A sum of squares for a compass model on an infinite three-leg ladder

Each site has a spin ½ with Pauli matrices X, Y, Z, and a string is a product of these. H is the sum of h over all shifts of the site numbers by multiples of 3. Enclose the ground-state energy per cell, e₀, for
  h = 2Z₁Z₂ − 3X₁X₄ + 2Y₂Y₃ + 2X₂X₅ − 3X₃X₆

Bounds are rounded outwards (lower ones down, upper ones up). Unless stated otherwise, percentages come from the rounded numbers as printed.

Giving each term its own lowest eigenvalue, e₀ ≥ −12. The aim is to write the energy as a constant plus squares A†A, whose means cannot be negative. H is unchanged by shifts. Average the ground state over them, and write ≃ between operators that then have equal means. In A†A, two strings with real coefficients leave a cross term only if they commute, and a relative factor i reverses that. Take
  A₁ = 3 + Y₂Y₃ − 3X₃X₆
    A₁² = 19 + 6Y₂Y₃ − 18X₃X₆
  A₂ = 6 + 3Z₄Z₅ − 6X₄X₇ + iX₂Z₄Y₅
    A₂†A₂ = 82 + 36Z₄Z₅ − 72X₄X₇ + 6X₂X₅ − 12X₂Y₄Y₅X₇ ≃ 82 + 36Z₁Z₂ − 72X₁X₄ + 6X₂X₅ − 12X₂Y₄Y₅X₇
  A₃ = 7 + 9X₂X₅ − 2iZ₁Y₂X₅ + 4iZ₂Y₃X₅ + 2iY₄Z₅X₇
    A₃†A₃ = 154 + 126X₂X₅ + 36Z₁Z₂ + 72Y₂Y₃ + 36X₂Y₄Y₅X₇
Let W = 12A₁² + 3A₂†A₂ + A₃†A₃, and compare it with the energy term by term:
operator | coefficient in W | in 72h
Z₁Z₂ | 3·36 + 36 = 144 | 144
X₁X₄ | 3·(−72) = −216 | −216
Y₂Y₃ | 12·6 + 72 = 144 | 144
X₂X₅ | 3·6 + 126 = 144 | 144
X₃X₆ | 12·(−18) = −216 | −216
X₂Y₄Y₅X₇ | 3·(−12) + 36 = 0 | 0
1 | 12·19 + 3·82 + 154 = 628 | 0
So 72h ≃ W − 628. As ⟨W⟩ ≥ 0, e₀ ≥ −157/18 ≥ −8.7223.

For an upper bound, start from the uniform mixture with X₁X₄ = X₃X₆ = X₄X₇ = X₆X₉ = 1, X₂X₅ = X₅X₈ = −1, repeated every six sites. With c = cos θ and s = sin θ, U = exp(iθG/2) has U†PU = cP + i·sPG if P anticommutes with G. Apply U, with all its repeats, in turn for
  G = X₂Z₅Y₆, c₁ = 40/41, s₁ = −9/41
  G = Y₁Z₂X₄, c₂ = 40/41, s₂ = −9/41
  G = X₅Z₈Y₉, c₃ = 40/41, s₃ = −9/41
Only products of the fixed strings have nonzero means in the starting state, so ⟨Z₁Z₂⟩ = s₂ = −9/41, ⟨X₁X₄⟩ = ⟨X₄X₇⟩ = c₂ = 40/41, ⟨Y₂Y₃⟩ = c₁c₂s₃ = −14400/68921, ⟨X₂X₅⟩ = ⟨X₅X₈⟩ = −c₁c₂c₃ = −64000/68921, ⟨X₃X₆⟩ = ⟨X₆X₉⟩ = c₁c₃ = 1600/1681, ⟨Z₄Z₅⟩ = 0, ⟨Y₅Y₆⟩ = s₁c₃ = −360/1681. The terms of h and of its shift by 3 give e₀ ≤ [2·(−9/41) − 3·(40/41) + 2·(−14400/68921) + 2·(−64000/68921) − 3·(1600/1681) − 3·(40/41) + 2·(−360/1681) + 2·(−64000/68921) − 3·(1600/1681)]/2 ≤ −8.2820.

Hence −8.7223 ≤ e₀ ≤ −8.2820, a gap of 5.3% of the trial energy's depth below the spectrum's mean (at 0). A ring of 12 sites gives −8.419 (uncertified). Of the unrounded lower bound's slack in that ring, in shares rounded to add up, the squares in turn hold 28%, 30%, 42%.